Josephson array at offset charge 2/5 on the triangular lattice: moment bootstrap

On the infinite triangular lattice, each site has a phase θ and an integer charge n = −i∂/∂θ. A site has 6 neighbours. With ν = n − 2/5 and θ_ij = θ_i − θ_j,
H = ½ Σ ν_i² − 0.2 Σ_⟨ij⟩ cos θ_ij.
Bound the ground-state energy per site, e.

Bounds and proved ranges are rounded outwards (lower ends down, upper ends up). Gaps come from the rounded bounds.

A first lower bound is an uncertainty relation. Let C + iS = 0.2 Σ_j exp i(θ − θ_j) around a site, so that C² + S² ≤ 1.44. For A = ν − i(1/2)S, A†A ≥ 0 reads ν² ≥ ½C − ¼S². A site's energy is at least ½ν² − ½C ≥ (1/8)C² − ¼C − 0.18, so e ≥ −0.305. Using instead ν² ≥ 0.16 and C ≤ 1.2 gives −0.52.

Trial states give the upper bounds −0.1162 from a mean-field product with ⟨n⟩ = 0.40 and |⟨exp iθ⟩| = 0.72; −0.1206 from a product of clusters of 4 sites.

The bootstrap works with the moments of a large periodic lattice's ground state, which stays a ground state when averaged over the space group, complex conjugation and the global phase. Let 1 be a neighbour of site 0, with a prime for another such neighbour, and average over the choices. Products are Weyl-ordered. Then
e = ½⟨ν²⟩ − 0.6⟨cos(θ₀ − θ₁)⟩.
Minimizing this under constraints that the ground state obeys gives a lower bound. For any operators O, the matrix ⟨O†O′⟩ is positive (positivity), and ⟨[H, O]⟩ = 0 (stationarity). As no O can lower the energy, the matrix G(O, O′) = ½⟨O†[H, O′] + O′†[H, O]⟩ is positive too (stability). For example,
⟨[H, ν₀ exp i(θ₀ − θ₁)]⟩ = −0.1 − ½⟨cos(θ₁ − θ₁′)⟩ − ⟨ν₀ν₁ cos(θ₀ − θ₁)⟩ + ⟨ν₀² cos(θ₀ − θ₁)⟩ + 0.1⟨cos(2θ₀ − 2θ₁)⟩ + ½⟨cos(2θ₀ − θ₁ − θ₁′)⟩ = 0
G(exp(iθ), exp(iθ)) = 1/2 + ⟨ν⟩
G(exp(−iθ), exp(−iθ)) = 1/2 − ⟨ν⟩
G(exp i(θ₀ − θ₁), exp i(θ₀ − θ₁)) = 1

The first rung is positivity for the operators 1, ν₀, and ν_j and exp ±iθ_0j for the 6 neighbours j of site 0. Later rungs add stationarity and stability, which grow with the moments in use, and these groups of operators (not counting any that the first rung has):
phases (19 operators): exp iθ within two steps
far (60 operators): ν and exp iθ_ij on bonds with an end within one step
two-step (54 operators): exp iθ_ik for two-step paths ijk that contain site 0
doubles (12 operators): exp 2iθ_ij on bonds at site 0
kicks (76 operators): exp iθ_i times 1, ν_i, ν_j or exp iθ_ij, and adjoints, on the same bonds
currents (24 operators): ν_i exp ±iθ_ij there
integers: ⟨O†N(N − 1)O′⟩ is positive for phase factors O, as N = n₀ or n₀ + n_j is a whole number
Each dual certificate is checked in interval arithmetic. Its residual is controlled by a priori bounds from ⟨ν²⟩ ≤ 1.4, which holds because e is at most the energy of n = 0.

Each row keeps the earlier constraints. Where there was a choice, the first column shows the gap that each candidate would leave, and the best was taken. Gaps to −0.1206 are relative to the best trial state's gain over the state n = 0, which is 0.08 + 0.1206 = 0.2006.
gap if added | added | moments | largest matrix | e ≥ | gap | seconds (other candidates excluded)
– | first rung | 16 | 20 | −0.2289 | 54% | 0.02
phases 54%, far 50%, two-step 43%, doubles 37%, kicks 28%, currents 29%, integers 54%, stationarity 54%, stability 54% | kicks | 56 | 38 | −0.1776 | 28% | 0.06
phases 28%, far 27%, two-step 28%, doubles 28%, currents 28%, integers 28%, stationarity 28%, stability 28% | far | 103 | 80 | −0.1753 | 27% | 0.2
phases 27%, two-step 27%, doubles 27%, currents 24%, integers 26%, stationarity 26%, stability 27% | currents | 154 | 104 | −0.1691 | 24% | 0.3
phases 24%, two-step 23%, doubles 22%, integers 19%, stationarity 22%, stability 24% | integers | 309 | 104 | −0.1586 | 19% | 0.4
phases 19%, two-step 17%, doubles 18%, stationarity 18%, stability 19% | two-step | 620 | 146 | −0.1549 | 17% | 1
phases 17%, doubles 16%, stationarity 16%, stability 17% | doubles | 666 | 158 | −0.1528 | 16% | 2
phases 16%, stationarity 16%, stability 16% | stationarity | 666 | 158 | −0.1520 | 16% | 2
phases 16%, stability 16% | phases | 666 | 158 | −0.1520 | 16% | 1
– | stability | 726 | 158 | −0.1520 | 16% | 2
The last rung has 33 stationarity equations. Its gap is 24% without currents, 20% without integers, 17% without far, 17% without two-step and still 16% without any one of doubles, stationarity, phases, stability or kicks.

Some optimal moments of the first and last rungs follow. They are uncertified, and quantities at an optimum use their unrounded values. Extremizing a moment on the last rung, with the energy held below the best trial state's, proves a range for it. A dash marks a first-rung moment that isn't in e.
moment | first rung | last rung | proved range
⟨ν⟩ | – | −0.01 | −0.17 to 0.18
⟨ν²⟩ | 0.24 | 0.38 | 0.30 to 0.50
⟨cos(θ₀ − θ₁)⟩ | 0.59 | 0.57 | 0.45 to 0.62
⟨ν₀ν₁⟩ | – | −0.05 | −0.11 to 0.04
⟨cos(2θ₀ − 2θ₁)⟩ | – | 0.10 | 0.01 to 0.14
The mean charge ⟨n⟩ = ⟨ν⟩ + 2/5 is strictly between 0 and 1, which excludes a Mott insulator of integer filling. In all, −0.1520 ≤ e ≤ −0.1206. Fitted to the last rung's moments, the operator A ≈ ν₀ + 0.014 − 0.24i Σ_j sin θ_0j + 0.064i Σ_j sin 2θ_0j has ⟨A†A⟩ = 0.010 before rounding, against 0.38 for its first term alone, so its square is a nearly tight constraint.

With kicks, far, currents, integers and two-step added, at other Josephson couplings:
factor | e ≥ | trial state's e | ⟨ν⟩
1/4 | 0.0615 | 0.0706 | −0.37 to 0.05
1/2 | 0.0009 | 0.021 | −0.31 to 0.20
2 | −0.536 | −0.498 | −0.29 to 0.28
4 | −1.425 | −1.365 | −0.35 to 0.35